The anatomy of a DQG certificate for singlet Tl₂ at 4.1 Å, (6e, 8o)

The bond is stretched from 3.42 to 4.1 Å. H is the Coulomb Hamiltonian of 6 electrons in the 8 natural orbitals of a ¹Ag CASSCF/def2-SVP (core potential on Tl) solution, with 18 inner orbitals (4 ag, 1 b₁g, 2 b₂g, 2 b₃g, 1 au, 4 b₁u, 2 b₂u, 2 b₃u) kept full. This finite model is defined by its integrals in double precision, and its lower bounds say nothing about the continuum.

Orbitals (D2h labels; main atomic weights):
1 (ag): σ; Tl 6s 93%
2 (b₁u): σ*; Tl 6s 95%
3 (ag): σ; Tl 6p 95%
4 (b₁u): σ*; Tl 6p 96%
5 (b₂u), 6 (b₃u): π; Tl 6p 82%, non-valence 18%
7 (b₂g), 8 (b₃g): π*; Tl 6p 87%, non-valence 13%

The determinant Φ with occupations |22200000⟩ lies at −343.0148 hartree. E is H's lowest singlet eigenvalue, in millihartree (mEh) from there, and −E will be called the correlation energy. Which spin and symmetry blocks of the D, Q and G conditions carry the lower bound, and which squares hold its slack?

Energy bounds are rounded outwards (lower ones down, upper ones up). The gaps and percentages that follow come from the printed numbers, except the channels' shares in Φ and Ψ, which are rounded to add up to 100%.

⟨H⟩ is linear in the one- and two-electron density matrices (the moments), so its minimum under conditions that every state obeys is a lower bound, here certified in interval arithmetic. The minimizing moments are called the optimum. With annihilators a, occupations n = a†a and their total N, ⟨B†B⟩ ≥ 0 for any linear combination B of monomials aa (D), a†a† (Q) or a†a (G). For aaa (T1) or a†aa (T2), the three-electron terms cancel in ⟨B†B + BB†⟩ ≥ 0. T2′ is ⟨B†B + CC†⟩ ≥ 0, where C is of type a†aa and B adds single annihilators to it. The moments are spin-invariant, and obey the sum rules ⟨X(N − 6)⟩ = ⟨XS_z⟩ = 0 for X = 1 or a†a. So the 6 electrons form 6 singlet and 9 triplet pairs, and the 10 holes 15 and 30. The singlet operators are P(p,q) = (a_p↑a_q↓ + a_q↑a_p↓)/√2, P(p,p) = a_p↑a_p↓ and C(p,q) = (a†_p↑a_q↑ + a†_p↓a_q↓)/√2, and the triplets are represented by R(p,q) = a_p↑a_q↑ and M(p,q) = a†_p↑a_q↓. Each condition thus splits into a singlet and a triplet channel, which are matrices with a row for each operator.

Full CI (176 ¹Ag functions) gives a state Ψ with the leading weights |22200000⟩ 0.867, |22020000⟩ 0.081, |11200110⟩ 0.0096, |11201001⟩ 0.0096, |20200020⟩ 0.0030, |20200002⟩ 0.0030 and occupations 1.956, 1.948, 1.820, 0.175, 0.025, 0.025, 0.025, 0.025. Ψ proves E ≤ −57.2132 and is numerically exact, so a lower bound's gap to that is its own slack. DQG gives E ≥ −60.94 in 0.07 s, a gap of 3.7268 mEh, or 6.5% of the correlation energy.

The multipliers found write H − L = Σ w B†B, with L the bound and w ≥ 0 in mEh, up to the sum rules and the spin average. So in Φ the squares add up to −L = 60.94 mEh. These are the largest, with the leading terms of each normalized B (all such details are uncertified).
block | terms of B that annihilate Φ | its other terms | w | ⟨B†B⟩ in Φ | product
Q singlet Ag | 0.71 P†(2,2) + 0.63 P†(1,1) − 0.21 P†(1,3) + … | 0.09 P†(4,4) + 0.08 P†(5,5) + 0.08 P†(6,6) + 0.08 P†(7,7) + 0.08 P†(8,8) | 389 | 0.033 | 12.8
Q singlet B₁u | 0.95 P†(1,2) − 0.25 P†(2,3) + … | 0.11 P†(5,8) + 0.11 P†(6,7) | 391 | 0.026 | 10.2
G singlet B₁u | 0.39 C(1,2) + 0.37 C(5,8) + 0.37 C(6,7) + … | 0.12 C(4,3) + … | 765 | 0.013 | 9.95
D singlet Ag | 0.49 P(7,7) + 0.49 P(8,8) + 0.48 P(5,5) + … | 0.12 P(2,2) + 0.11 P(1,1) + 0.08 P(3,3) − 0.03 P(1,3) | 146 | 0.034 | 4.96
That is 62% of the sum.

In Ψ they add up to the gap, and the bound would be exact if every B annihilated Ψ. These are the largest there.
block | terms of B that annihilate Φ | its other terms | w | ⟨B†B⟩ in Ψ | product
Q singlet Ag | 0.71 P†(2,2) + 0.63 P†(1,1) − 0.21 P†(1,3) + … | 0.09 P†(4,4) + 0.08 P†(5,5) + 0.08 P†(6,6) + 0.08 P†(7,7) + 0.08 P†(8,8) | 389 | 0.0015 | 0.584
G singlet Ag | 0.72 C(2,4) + 0.61 C(1,3) − 0.14 C(7,7) + … | −0.11 C(2,2) + 0.08 C(3,3) + 0.08 C(4,2) + 0.03 C(1,1) | 50.0 | 0.011 | 0.550
G singlet B₁u | 0.39 C(1,2) + 0.37 C(5,8) + 0.37 C(6,7) + … | 0.12 C(4,3) + … | 765 | 0.00047 | 0.360
G singlet B₁u | 0.67 C(1,4) + 0.62 C(2,3) − 0.24 C(3,2) + … | −0.07 C(4,3) − 0.02 C(4,1) | 23.4 | 0.015 | 0.351
That is 50% of the sum.

Each channel's share of those two sums, over all its squares before rounding, and the bound without it:
channel | rows | in Φ | in Ψ | E ≥ without it | factor on the gap
D singlet | 36 | 17% | 10% | −69.95 | ×3.42
D triplet | 28 | < 1% | 3% | −61.48 | ×1.14
Q singlet | 36 | 40% | 29% | −72.06 | ×3.98
Q triplet | 28 | < 1% | 1% | −61.08 | ×1.04
G singlet | 64 | 33% | 46% | −463 | ×109
G triplet | 64 | 10% | 11% | −77.06 | ×5.33

Without the G singlet, the optimum violates G, for example on orbitals 1 [σ], 2 [σ*], 5 [π] and 8 [π*]. Take B₁ = a†₅↑a₈↑ and B₂ = a†₂↑a₁↑.
rounded mean of | Ψ | optimum
B₁†B₁ = (1−n₅↑)n₈↑ = n₈↑ − n₅↑n₈↑ | 0.012 | 0.073
B₂†B₂ = n₁↑(1−n₂↑) = n₁↑ − n₁↑n₂↑ | 0.025 | −0.001
B₁†B₂ = a†₈↑a₅↑a†₂↑a₁↑ = a†₂↑a†₈↑a₅↑a₁↑ | −0.005 | −0.246
The last column's −0.001 for B₂ is already impossible, and the cross term makes it worse. For B = B₁ + B₂, ⟨B†B⟩ = 0.073 − 0.001 − 2×0.246 = −0.420, against 0.027 in Ψ.

Without the G triplet, the optimum violates G, for example on orbitals 1 [σ] and 2 [σ*]. Take B₁ = a†₁↑a₁↓ and B₂ = a†₂↑a₂↓.
rounded mean of | Ψ | optimum
B₁†B₁ = (1−n₁↑)n₁↓ = n₁↓ − n₁↑n₁↓ | 0.012 | −0.004
B₂†B₂ = (1−n₂↑)n₂↓ = n₂↓ − n₂↑n₂↓ | 0.012 | −0.004
B₁†B₂ = a†₁↓a₁↑a†₂↑a₂↓ = a†₁↓a†₂↑a₂↓a₁↑ | −0.010 | −0.017
The last column's −0.004 for B₁ is already impossible, and the cross term makes it worse. For B = B₁ + B₂, ⟨B†B⟩ = −0.004 − 0.004 − 2×0.017 = −0.042, against 0.004 in Ψ.

Without the Q singlet, the optimum violates Q, for example on orbitals 1 [σ], 2 [σ*], 3 [σ] and 4 [σ*]. Take B₁ = a†₃↑a†₄↓ and B₂ = a†₁↑a†₂↓.
rounded mean of | Ψ | optimum
B₁†B₁ = (1−n₃↑)(1−n₄↓) = 1 − n₃↑ − n₄↓ + n₃↑n₄↓ | 0.004 | 0.036
B₂†B₂ = (1−n₁↑)(1−n₂↓) = 1 − n₁↑ − n₂↓ + n₁↑n₂↓ | 0.011 | 0.008
B₁†B₂ = a₄↓a₃↑a†₁↑a†₂↓ = a†₁↑a†₂↓a₄↓a₃↑ | 0.000 | −0.025
In the last column the cross term's size exceeds the Cauchy–Schwarz limit √(0.036×0.008) = 0.017. For B = B₁ + 2B₂, ⟨B†B⟩ = 0.036 + 4×0.008 − 4×0.025 = −0.032, against 0.048 in Ψ.

Without the D singlet, the optimum violates D, for example on orbitals 3 [σ] and 4 [σ*]. Take B₁ = a₃↓a₃↑ and B₂ = a₄↓a₄↑.
rounded mean of | Ψ | optimum
B₁†B₁ = n₃↑n₃↓ | 0.907 | 0.858
B₂†B₂ = n₄↑n₄↓ | 0.088 | 0.072
B₁†B₂ = a†₃↑a†₃↓a₄↓a₄↑ | −0.278 | −0.288
In the last column the cross term's size exceeds the Cauchy–Schwarz limit √(0.858×0.072) = 0.249. For B = B₁ + 3B₂, ⟨B†B⟩ = 0.858 + 9×0.072 − 6×0.288 = −0.222, against 0.031 in Ψ.

Without the D triplet, the optimum violates D, for example on orbitals 3 [σ] and 4 [σ*]. For B = a₄↑a₃↑, B†B = n₃↑n₄↑ has the mean 0.001 in Ψ, but −0.005 in that optimum.

Dropping a single symmetry block of G gives these lower bounds, and factors on the gap.
symmetry | rows | singlet | triplet
Ag | 12 | −61.45 (×1.14) | −66.30 (×2.44)
B₁g | 4 | −61.64 (×1.19) | −60.94 (×1.00)
B₂g | 8 | −62.34 (×1.38) | −60.94 (×1.00)
B₃g | 8 | −62.34 (×1.38) | −60.94 (×1.00)
Au | 4 | −61.62 (×1.18) | −60.94 (×1.00)
B₁u | 12 | −443 (×104) | −68.80 (×3.11)
B₂u | 8 | −65.53 (×2.23) | −60.94 (×1.00)
B₃u | 8 | −65.53 (×2.23) | −60.94 (×1.00)

Adding three-index channels to DQG, one at a time:
added | rows | E ≥ | gap closed | seconds
T1 doublet | 168 | −59.68 | 34% | 0.1
T1 quartet | 56 | −60.82 | 3.2% | 0.09
T2′ doublet | 520 | −57.2403 | 99.3% | 0.5
T2′ quartet | 224 | −58.790 | 58% | 0.1
all four | 968 | −57.2401 | 99.3% | 0.6